Moment bounds for a ligand-centred triangle of ions of spin 1/2, 1 and 1, with an extra electron

The cluster has seven orbitals and 10 electrons, with model parameters in eV:
- ion A: orbital d₁ at ε = 0; U = 4
- ions B and C: orbitals d₁ and d₂ at ε = −2.8; U = 4, J = 0.6
- ligand L: orbitals x and y at ε = −6; U = 3, J = 0.6
Each atom has Σ εᵢnᵢ + U Σ nᵢ↑nᵢ↓, plus Kanamori's (U − 5J/2)nᵢnⱼ − 2J Sᵢ·Sⱼ + J(c†ᵢ↑c†ᵢ↓cⱼ↓cⱼ↑ + h.c.) for each pair of its orbitals. The hopping −t Σσ (c†ᵢσ cⱼσ + h.c.) has t = 1.2 for A(d₁)–L(x); t = −0.6 for B(d₁)–L(x) and C(d₁)–L(x); t = 1.04 for B(d₁)–L(y); t = −1.04 for C(d₁)–L(y).

E(S) is this finite model's lowest energy with total spin S, measured from −14.8 eV, the rounded minimum without hopping. Do high-degree operators on single atoms or bilinears between atoms give the better lower bound?

Bounds are rounded outwards (lower ones down, upper ones up). Gaps and percentages come from the printed numbers, and those marked ≤ are rounded up.

Writing n(s) for n electrons with spin s, the interacting atoms have these lowest energies at and near their fillings:
- A: 0(0) at 0; 1(1/2) at 0; 2(0) at 4
- B and C: 1(1/2) at −2.8; 2(0) at −2.2; 2(1) at −3.4; 3(1/2) at 0.6; 4(0) at 6.8
- L: 2(0) at −9.6; 2(1) at −10.8; 3(1/2) at −12; 4(0) at −12

Without hopping, a lowest state has 1(1/2) on A, 2(1) on B, 3(1/2) on C and 4(0) on L, at −3.4 + 0.6 − 12. With it, numerical eigenvectors give E(0) ≤ −0.91837, E(1) ≤ −0.93192 and E(2) ≤ −0.95459. For certified lower bounds we minimize ⟨H⟩ over symmetric moments that make ⟨X†Y⟩ positive semidefinite for X and Y in one list for the whole cluster, in a state annihilated by Σnᵢ − 10, by the total Sᶻ − S and S⁺, and by operators that lead to an impossible sector. The list always has 1, c, c† and the bilinears within each atom.

One route adds the bilinears between atoms, which gives the D, Q and G conditions. The other makes each interacting atom's density matrix positive, and adds the spin-½ parts of its cubic operators c†cc and quintic ones c†c†ccc, with adjoints, in which just one orbital, a hopping one, appears an odd number of times. For example, with B's orbitals numbered in order, the commutator of c₁↑ with that atom's energy is −2.8c₁↑ + 4n₁↓c₁↑ + 2.2n₂↑c₁↑ + 2.8n₂↓c₁↑ − 0.6S⁻₂c₁↓ + 0.6c†₁↓c₂↓c₂↑. Spin dressing adds Sᶻc↑ + S⁻c↓, with an ion's spin and another atom's hopping electron.

constraints | moments for each S | seconds | E(0) ≥ | E(1) ≥ | E(2) ≥ | gap/|E(2)|
atomic density matrices | 114, 228, 228 | 0.3 | −1.622 | −1.447 | −0.9646 | 1.0%
those + cubic | 270, 540, 540 | 1.9 | −1.182 | −1.162 | −0.9567 | 0.22%
those + cubic + quintic | 582, 1164, 1164 | 8.4 | −1.146 | −1.114 | −0.9567 | 0.22%
DQG | 287, 697, 697 | 2.3 | −1.357 | −1.331 | −0.95460 | ≤0.01%
DQG + atomic density matrices | 297, 714, 714 | 6.9 | −1.066 | −1.036 | −0.95460 | ≤0.01%
both routes | 705, 1530, 1530 | 33 | −1.047 | −1.0148 | −0.95460 | ≤0.01%
both + spin dressing | 1018, 2207, 2207 | 81 | −1.0002 | −0.9781 | −0.95460 | ≤0.01%

For the quintet, which hopping takes down to −0.955 eV, DQG ends within 0.01 meV, while the atomic route leaves 2.11 meV. The trial states put the triplet 22.67 meV above the quintet, but the best bracket on E(1) is 46.18 meV wide, so the table doesn't prove that order. These are some uncertified optimal moments for S = 2, each rounded on its own, where a hop is Σσ (c†c + h.c.).

mean of | first row | with cubic | DQG | last row | trial state, symmetrized
electrons in A(d₁) | 1.224 | 1.396 | 1.396 | 1.396 | 1.396
electrons in B(d₁) | 1.224 | 1.396 | 1.396 | 1.396 | 1.396
electrons in B(d₂) | 1.261 | 1.000 | 1.000 | 1.000 | 1.000
electrons in C(d₁) | 1.224 | 1.396 | 1.396 | 1.396 | 1.396
electrons in C(d₂) | 1.261 | 1.000 | 1.000 | 1.000 | 1.000
electrons in L(x) | 1.903 | 1.906 | 1.906 | 1.906 | 1.906
electrons in L(y) | 1.903 | 1.906 | 1.906 | 1.906 | 1.906
spin squared on A | 0.582 | 0.453 | 0.453 | 0.453 | 0.453
spin squared on B | 1.393 | 1.505 | 1.505 | 1.505 | 1.505
spin squared on C | 1.393 | 1.505 | 1.505 | 1.505 | 1.505
hop A(d₁)–L(x) | 0.483 | 0.476 | 0.475 | 0.475 | 0.475
hop B(d₁)–L(x) | −0.242 | −0.238 | −0.238 | −0.238 | −0.238
hop B(d₁)–L(y) | 0.419 | 0.412 | 0.412 | 0.412 | 0.412
hop C(d₁)–L(x) | −0.242 | −0.238 | −0.238 | −0.238 | −0.238
spin product of A and B | 0.277 | 0.219 | 0.219 | 0.219 | 0.219

Scaling every hopping changes the comparison as follows.

S | factor | E(S) ≤ | with cubic | gap | DQG | gap
0 | 0.25 | −0.0594 | −0.0784 | 32% | −0.600 | 910%
0 | 0.5 | −0.2358 | −0.3102 | 32% | −0.750 | 218%
0 | 2 | −3.8097 | −4.301 | 13% | −3.935 | 3.3%
0 | 4 | −13.4504 | −13.741 | 2.2% | −13.4626 | 0.091%
1 | 0.25 | −0.0619 | −0.0763 | 23% | −0.600 | 869%
1 | 0.5 | −0.2421 | −0.3020 | 25% | −0.747 | 209%
1 | 2 | −3.5402 | −4.010 | 13% | −3.6148 | 2.1%
1 | 4 | −10.9166 | −11.463 | 5.0% | −10.9361 | 0.18%
2 | 0.25 | −0.066918 | −0.066985 | 0.10% | −0.066919 | ≤0.01%
2 | 0.5 | −0.26065 | −0.26140 | 0.29% | −0.26066 | ≤0.01%
2 | 2 | −3.06058 | −3.0621 | 0.050% | −3.06059 | ≤0.01%
2 | 4 | −8.29395 | −8.29436 | ≤0.01% | −8.29396 | ≤0.01%